Gap of a valence-bond solid of spins 5/2 and 3

An infinite chain repeats the sites A, B, C, of spins 5/2, 5/2, 3. H = Σhᵢ has P(4) + P(5) on AB, 3P(7/2) + 2P(9/2) + 2P(11/2) on BC and 3P(7/2) + 3P(9/2) + P(11/2) on CA, where P(J) projects two neighbours on total spin J. Bound the bulk gap Δ.

All bounds are rounded outwards (lower ones down, upper ones up). The percentage width comes from the printed bounds, as does the percentage after “at least”, which is rounded down.

The ground state Ω has n = 2, 3, 3 spin-½ singlets on AB, BC, CA, which caps J at 3, 5/2, 5/2, and is unique by the AKLT argument. With x = Sᵢ·Sᵢ₊₁:
AB: J = 0, 1, 2, 3, 4, 5 has x = −35/4, −31/4, −23/4, −11/4, 5/4, 25/4, so h = −(4x + 35)(4x + 31)(4x + 23)(4x + 11)(8x − 55)/29030400
BC: J = 1/2, 3/2, 5/2, 7/2, 9/2, 11/2 has x = −10, −17/2, −6, −5/2, 2, 15/2, so h = (x + 10)(2x + 17)(x + 6)(8x² − 82x + 177)/45360
CA: J = 1/2, 3/2, 5/2, 7/2, 9/2, 11/2 has x = −10, −17/2, −6, −5/2, 2, 15/2, so h = (x + 10)(2x + 17)(x + 6)(256x² − 2842x + 7135)/1663200

Upper bounds. The single mode ΣuᵢSᵢᶻΩ is orthogonal to Ω. Sᵢᶻ raises a bond's total spin J by at most 1, so the bond costs K|uᵢ − uᵢ₊₁|², with K the product of the top J's probability, the mean squared matrix element and the first penalty. Correlations are ⟨SᵢᶻSⱼᶻ⟩ = (Sᵢ+1)(Sⱼ+1)/3 times −n/(n+2) for each bond between.
bond | J: probability | squared element | K | −n/(n+2)
AB | 0: 1/8, 1: 63/200, 2: 7/20, 3: 21/100 | 3 → 4: 20/21 | 1/5 | −1/2
BC | 1/2: 1/3, 3/2: 32/75, 5/2: 6/25 | 5/2 → 7/2: 10/7 | 36/35 | −3/5
CA | 1/2: 1/3, 3/2: 32/75, 5/2: 6/25 | 5/2 → 7/2: 10/7 | 36/35 | −3/5
For uᵢ = (−1)ⁱ a cell has energy 316/35 and squared norm 5512/123, so Δ ≤ 0.202. Multiplying uᵢ by 2, 2, −1 on A, B, C changes these to 184/35 and 4588/123, so Δ ≤ 0.141. Optimizing a plane wave that alters Ω's matrix-product tensors on 1, 2 sites (29, 164 parameters, 0.1 s) gives Δ ≤ 0.141, 0.103 at a phase per cell of π. On 1 site, waves with Sᶻ = 0, 1, 2 give 0.141, 0.141, 0.480.

On three sites the penalized spins of the two bonds overlap by 6j symbols. The lowest sectors of h₁ + h₂ with several states in which both bonds can be penalized:
sites | total spin | bond spins | overlaps | least nonzero level
ABC | 2 | 4,5 × 7/2,9/2 | [[13√2/42,√22/42], [√33/63,√3/126]] | 0.7176
ABC | 3 | 4,5 × 7/2,9/2,11/2 | [[4√11/21,19√55/462,√66/154], [2√66/63,5√330/1386,√11/462]] | 0.3536
ABC | 4 | 4,5 × 7/2,9/2,11/2 | [[4/7,25√11/154,√6006/462], [2√26/21,5√286/462,1/√924]] | 0.08629
ABC | 5 | 4,5 × 7/2,9/2,11/2 | [[√26/42,25√154/462,√66/22], [√39/9,5√231/198,1/√99]] | 15876E⁴ − 142884E³ + 444876E² − 549630E + 208637 = 0, E = 0.6725
BCA | 2 | 7/2,9/2 × 7/2,9/2 | [[38/63,4√11/63], [4√11/63,5/126]] | 4802E⁴ − 52822E³ + 197127E² − 292824E + 141669 = 0, E = 0.9504
BCA | 3 | 7/2,9/2,11/2 × 7/2,9/2,11/2 | [[37/63,2√5/9,√6/21], [2√5/9,239/1386,√30/231], [√6/21,√30/231,1/462]] | 0.1877
BCA | 4 | 7/2,9/2,11/2 × 7/2,9/2,11/2 | [[1/21,46√11/231,√6006/231], [46√11/231,191/462,√546/231], [√6006/231,√546/231,1/66]] | 0.8936
BCA | 5 | 7/2,9/2,11/2 × 7/2,9/2,11/2 | [[−38/63,8√1001/693,√429/33], [8√1001/693,131/198,2√21/33], [√429/33,2√21/33,2/33]] | 1.490
CAB | 2 | 7/2,9/2 × 4,5 | [[13√2/42,√33/63], [√22/42,√3/126]] | 19208E⁴ − 153664E³ + 410326E² − 411992E + 136125 = 0, E = 0.7203
CAB | 3 | 7/2,9/2,11/2 × 4,5 | [[4√11/21,2√66/63], [19√55/462,5√330/1386], [√66/154,√11/462]] | 0.3591
CAB | 4 | 7/2,9/2,11/2 × 4,5 | [[4/7,2√26/21], [25√11/154,5√286/462], [√6006/462,1/√924]] | 0.08890
CAB | 5 | 7/2,9/2,11/2 × 4,5 | [[√26/42,√39/9], [25√154/462,5√231/198], [√66/22,1/√99]] | 19404E⁴ − 174636E³ + 515567E² − 554135E + 186225 = 0, E = 0.6426
Over all sectors, listed or not, the nonzero levels are at least 0.0862 on ABC; 0.1876 on BCA; 0.0889 on CAB. As H² ≥ Σ(hᵢ + hᵢ₊₁)² − Σhᵢ², and h² is at most its largest weight times h, H² ≥ γH holds with γ, set by BC, equal to 0.0862 + 0.1876 − 3, which is not positive.

Lower bounds. Let εₘ be the least nonzero level of m consecutive terms with open ends. Terms more than 1 apart commute, so their products are ≥ 0, and ‖h‖ ≤ 3. Squaring the block and adding its translates, as Knabe did, then gives Δ ≥ (mεₘ − 3)/(m − 1), which no length below makes positive. More flexibly, a semidefinite program makes Σᵢⱼhᵢhⱼ/(m − |i − j|) − γΣhᵢ/m + Y⊗1 − 1⊗Y ≥ 0 on the block, where Y acts on the excited states of m − 1 terms, within each total spin. Over all translates Y cancels and only distant products are missing, so H² ≥ γH and Δ ≥ γ.
m | largest matrix | εₘ ≥ | its total spin and sites | unknowns in Y | γ | seconds
2 | 6 | 0.0862 | 4, ABC | 8 | fails (≈ −1.6) | 0.09
3 | 28 | 0.0771 | 2, CABC | 195 | fails (≈ −0.18) | 0.5
4 | 141 | 0.1026 | 7/2, BCABC | 5154 | 0.0511 | 41

What mattered at m = 4. Each version of that inequality is limited by a worst block state (uncertified), whose products at distance 0, 1, … add up to about the best γ, in units of its energy. With Y = 0 it has 3, 17, 48, 32% of its energy on successive terms, whereas Y forces equal shares, on average over where the block starts.
version | % of its energy in the leading parts of h | products by distance | γ
Y = 0 | BC(7/2): 33, CA(7/2): 27, BC(9/2): 15, AB(4): 14, the rest: 11 | 2.513, −3.310, 0.335, 0.005 | none
no products beyond distance 1 | AB(4): 25, BC(7/2): 23, CA(7/2): 22, BC(9/2): 12, the rest: 18 | 2.231, −2.740 | none
full | AB(4): 46, BC(7/2): 19, CA(7/2): 19, BC(9/2): 6, the rest: 10 | 1.9255, −2.1637, 0.2775, 0.0118 | 0.0511

So 0.0511 ≤ Δ ≤ 0.103, a width of 50% of the upper bound. The bound from the best explicit u above is too high by at least 36%.